Thermal correlation of the spin-½ XY ferromagnet on the branched chain at T = 4

The infinite branched chain has sites A, B and C in each cell (x). With a bare letter meaning cell 0, the bonds of type 1 are the translates of A–C and A–C(−1); those of type 2 are the translates of A–B. Each site has Pauli matrices X, Y, Z, and H is the sum of −XᵢXⱼ − YᵢYⱼ over bonds of type 1 and −(1/2) XᵢXⱼ − (1/2) YᵢYⱼ over bonds of type 2. Bound ⟨X₁X₂⟩, where spin 1 is on A and spin 2 is on C, in any equilibrium state at temperature T = 4 that has all of H's symmetries.

Bounds are rounded outwards (lower ones down, upper ones up), unless marked "about". Gaps come from the printed numbers.

In equilibrium no local operator a can lower the free energy, which gives the energy–entropy balance ⟨a†[H,a]⟩/T ≥ ⟨a†a⟩ ln(⟨a†a⟩/⟨aa†⟩). The right side is convex, and so at least its tangent (1 + t)⟨a†a⟩ − c⟨aa†⟩ whenever c ≥ eᵗ.

Number the nearby sites 3 = C(−1), 4 = B, 5 = A(1). Then [H, X₁] = 2iZ₁Y₂ + 2iZ₁Y₃ + iZ₁Y₄ and [H, Z₁] = 2iY₁X₂ − 2iX₁Y₂ + 2iY₁X₃ − 2iX₁Y₃ + iY₁X₄ − iX₁Y₄, and so on. Symmetry, with complex conjugation, reduces the averages needed below to m₁ = ⟨X₁X₂⟩, m₂ = ⟨Z₁Z₂⟩, m₃ = ⟨X₁X₅⟩, m₄ = ⟨X₁X₄⟩, m₅ = ⟨X₂X₃⟩ and m₆ = ⟨X₂X₄⟩. Each inequality is scaled to whole numbers.

For a lower bound:
a = X₁X₂ + Y₁Y₂ − Z₁Z₂ has ⟨a†a⟩ = 3 + 4m₁ − 2m₂, ⟨aa†⟩ = 3 + 4m₁ − 2m₂ and ⟨a†[H,a]⟩ = 16m₁ + 8m₃ + 4m₄ + 8m₅ + 4m₆, and with t = 0, c = 1 gives 4m₁ + 2m₃ + m₄ + 2m₅ + m₆ ≥ 0.
a = X₂ + X₁ − iY₁Z₂ − iZ₁Y₂ has ⟨a†a⟩ = 4 + 4m₂, ⟨aa†⟩ = 4 + 8m₁ − 4m₂ and ⟨a†[H,a]⟩ = −8 + 16m₁ − 8m₂ + 4m₄, and with t = −1/8, c = 23/26 gives −51 + 288m₁ − 235m₂ + 26m₄ ≥ 0.
a = Z₂ − iX₁Y₂ + iY₁X₂ − Z₁ has ⟨a†a⟩ = 4 − 8m₁ − 4m₂, ⟨aa†⟩ = 4 + 8m₁ − 4m₂ and ⟨a†[H,a]⟩ = −16 + 48m₁ + 16m₂ − 8m₃ + 4m₄ − 8m₅ − 4m₆, and with t = −1/4, c = 11/14 gives −27 + 170m₁ + 27m₂ − 14m₃ + 7m₄ − 14m₅ − 7m₆ ≥ 0.
Added with weights 55, 1, 8, these make −267 + 1868m₁ − 19m₂ − 2m₃ + 137m₄ − 2m₅ − m₆ ≥ 0. As no m exceeds 1 in size, m₁ ≥ 53/934, about 0.057.

For an upper bound:
a = X₁X₂ + Y₁Y₂ + Z₁Z₂ has ⟨a†a⟩ = 3 − 4m₁ − 2m₂, ⟨aa†⟩ = 3 − 4m₁ − 2m₂ and ⟨a†[H,a]⟩ = 16m₁ − 8m₃ + 4m₄ − 8m₅ − 4m₆, and with t = 0, c = 1 gives 4m₁ − 2m₃ + m₄ − 2m₅ − m₆ ≥ 0.
a = X₂ + X₁ + iY₁Z₂ + iZ₁Y₂ has ⟨a†a⟩ = 4 + 8m₁ − 4m₂, ⟨aa†⟩ = 4 + 4m₂ and ⟨a†[H,a]⟩ = 8 + 32m₁ − 8m₂ + 8m₃ + 4m₄ + 8m₅ + 4m₆, and with t = 1, c = 11/4 gives 5 − 8m₁ + 17m₂ + 2m₃ + m₄ + 2m₅ + m₆ ≥ 0.
a = Z₂ + iX₁Y₂ − iY₁X₂ − Z₁ has ⟨a†a⟩ = 4 + 8m₁ − 4m₂, ⟨aa†⟩ = 4 − 8m₁ − 4m₂ and ⟨a†[H,a]⟩ = 16 + 48m₁ − 16m₂ + 8m₃ + 4m₄ + 8m₅ + 4m₆, and with t = 3/2, c = 9/2 gives 12 − 44m₁ − 12m₂ + 2m₃ + m₄ + 2m₅ + m₆ ≥ 0.
Added with weights 5, 2, 3, these make 46 − 128m₁ − 2m₂ + 10m₄ ≥ 0. As no m exceeds 1 in size, m₁ ≤ 29/64, about 0.453.

Imposing this for every a on k connected sites, at 12 equally spaced t up to ±1.1, with stationarity and positive density matrices on k + 1 sites, is a semidefinite program. Gaps are relative to a 14-site cluster's uncertified 0.23.
k | shapes of k sites | unknown averages | m₁ ≥ | m₁ ≤ | gap | time
1 | 3 | 4 | −0.003 | 1.000 | 436% | 0.3 s
2 | 2 | 10 | 0.137 | 0.384 | 107% | 0.2 s
3 | 3 | 44 | 0.180 | 0.308 | 56% | 1 s

At k = 3, the range is [−0.698, 0.698] without the balance inequalities, [0.178, 0.693] with only the negative t, [0.144, 0.309] with only the positive t, and [0.178, 0.314] with four t up to ±0.9. Leaving out stationarity changes neither end by as much as 0.001. At other temperatures, with the t spaced to suit, it is [0.058, 0.066] at T = 16, [0.108, 0.141] at T = 8, [0.246, 0.585] at T = 2 and [0.276, 0.691] at T = 1.